Is there a bond in the 4fδ state of an electron and the charges 1 and 0.8?

An electron in ℝ³ has H = −½Δ − 1/r_A − 0.8/r_B in atomic units, with A and B fixed R apart. In ξ = (r_A+r_B)/R and η = (r_B−r_A)/R, the level that becomes 4f in the united atom, 4fδ, has axial angular momentum m = 2, no node in ξ and one node in η. With its energy E(R), does W = E + 0.8/R have a well, or dip under its limit at infinite R?

Bounds are rounded outwards (lower ones down, upper ones up), with the well's depth rounded down and distances after "good to" up. The percentage comes from the printed numbers.

3dδ and 4fδ never cross, so at large R they end at −1/18 (n = 3 on A) and −8/225 (n = 3 on B), 4fδ with parabolic numbers n₁ = 0, n₂ = 0. There W ≈ −0.03556 − 1/(5R) + 225/(4R³) (uncertified), which attracts at long range through the charges 1 and −0.2 of the fragments.

With E = −2p²/R², 2r_Ar_B(H−E) is the sum of X = −∂(ξ²−1)∂ + 4/(ξ²−1) + p²(ξ²−1) − 1.8Rξ on ξ > 1 and Y = −∂(1−η²)∂ + 4/(1−η²) + p²(1−η²) − 0.2Rη on |η| < 1. X's lowest eigenvalue α and Y's second β grow with p and cancel at the level, so 4fδ lies above a trial energy exactly when α + β > 0 there. On Laguerre and Legendre series, X and Y are diagonal plus a sum of squares. Dropping the squares beyond a cut gives exact floors under α and β, and zeroing the coefficients beyond it gives ceilings.
An uncertified scan of the curve suggests three distances, and their energies the trial value W = −0.0425, where p² = 0.4R + 0.02125R²:
R = 20, p² ≈ 16.500: α ≥ −22.9 and β ≥ 23.0, so α + β ≥ 0.1.
R = 25, p² ≈ 23.281: α ≤ −28.0 and β ≤ 27.9, so α + β ≤ −0.1.
R = 30, p² ≈ 31.125: α ≥ −33.1 and β ≥ 33.3, so α + β ≥ 0.2.
So W is under −0.0425 at 25 but above it at 20 and 30, and has a minimum between. Shorter cuts at N Laguerre and L Legendre terms show how many that takes:
N | L | W(20) ≥ | W(25) ≤ | W(30) ≥ | well? | time
2 | 3 | −0.06861 | −0.04107 | −0.09881 | undecided | 4 ms
2 | 5 | −0.04361 | −0.04271 | −0.04605 | undecided | 4 ms
2 | 7 | −0.04233 | −0.04278 | −0.04240 | yes | 5 ms
3 | 9 | −0.04202 | −0.04284 | −0.04209 | yes | 5 ms

Closer triples narrow it. W(24) is at least 4.2×10⁻⁵ under W(23) and 3.2×10⁻⁵ under W(25). W(24) is at least 1.8×10⁻⁶ under W(23.8) and 1.1×10⁻⁶ under W(24.2). W(24.02) is at least 2.1×10⁻⁸ under W(24) and 8.2×10⁻⁹ under W(24.04). So a minimum lies within 0.02 of 24.02, where W ≤ −0.04287.

Here are more enclosures along 4fδ. The kinetic energy T, and W's slope, which the virial theorem gives as −(W+T)/R from unrounded values, are uncertified.
R | E | W + 8/225 | T | slope
14 | [−0.09103, −0.09102] | [0.00166, 0.00168] | 0.0707 | −0.0026
19 | [−0.08353, −0.08352] | [−0.00587, −0.00585] | 0.0548 | −0.00070
24 | [−0.07621, −0.07620] | [−0.00733, −0.00731] | 0.0429 | −2×10⁻⁶
30 | [−0.06876, −0.06875] | [−0.00654, −0.00652] | 0.0362 | 0.00020
38 | [−0.06169, −0.06168] | [−0.00509, −0.00507] | 0.0350 | 0.00015
60 | [−0.05209, −0.05208] | [−0.00321, −0.00319] | 0.0357 | 5.1×10⁻⁵
80 | [−0.04799, −0.04798] | [−0.00244, −0.00242] | 0.0357 | 2.9×10⁻⁵

To cover the gaps between these points, note that the product RE falls as R grows, with slope −T. So a floor under E at R keeps W ≥ −0.05 inwards as far as (RE + 0.8)/(−0.05):
E(80) ≥ −0.048 gives RW ≥ −3.04, good to 61.
E(61) ≥ −0.0519 gives RW ≥ −2.3659, good to 48.
E(48) ≥ −0.0562 gives RW ≥ −1.8976, good to 38.
E(38) ≥ −0.0617 gives RW ≥ −1.5446, good to 30.9.
E(30.9) ≥ −0.0678 gives RW ≥ −1.29502, good to 26.
E(26) ≥ −0.0736 gives RW ≥ −1.1136, good to 22.3.
E(22.3) ≥ −0.0787 gives RW ≥ −0.95501, good to 19.2.
E(19.2) ≥ −0.0833 gives RW ≥ −0.79936, good to 16.
E(16) ≥ −0.0881 gives RW ≥ −0.6096, good to 12.2.
E(12.2) ≥ −0.0936 gives RW ≥ −0.34192, good to 6.9.
E(6.9) ≥ −0.0996 gives RW ≥ 0.11276, good to 0.
That is 11 steps. W ≥ −0.044 takes 31 steps (0.1 s). W ≥ −0.04305 takes 77 steps (0.3 s).

So the least W for R ≤ 80 is in [−0.04305, −0.04287], a gap of 2.5% of the depth 0.00731 that comes next. 4fδ is bound by at least 0.00731 hartree (0.19 eV) against −8/225. Multiplying both charges by t, at R/t, multiplies E by t² and the repulsion by t³, so it stays bound for t < 1 + 0.00731×24.02/0.8, which is at least 1.21.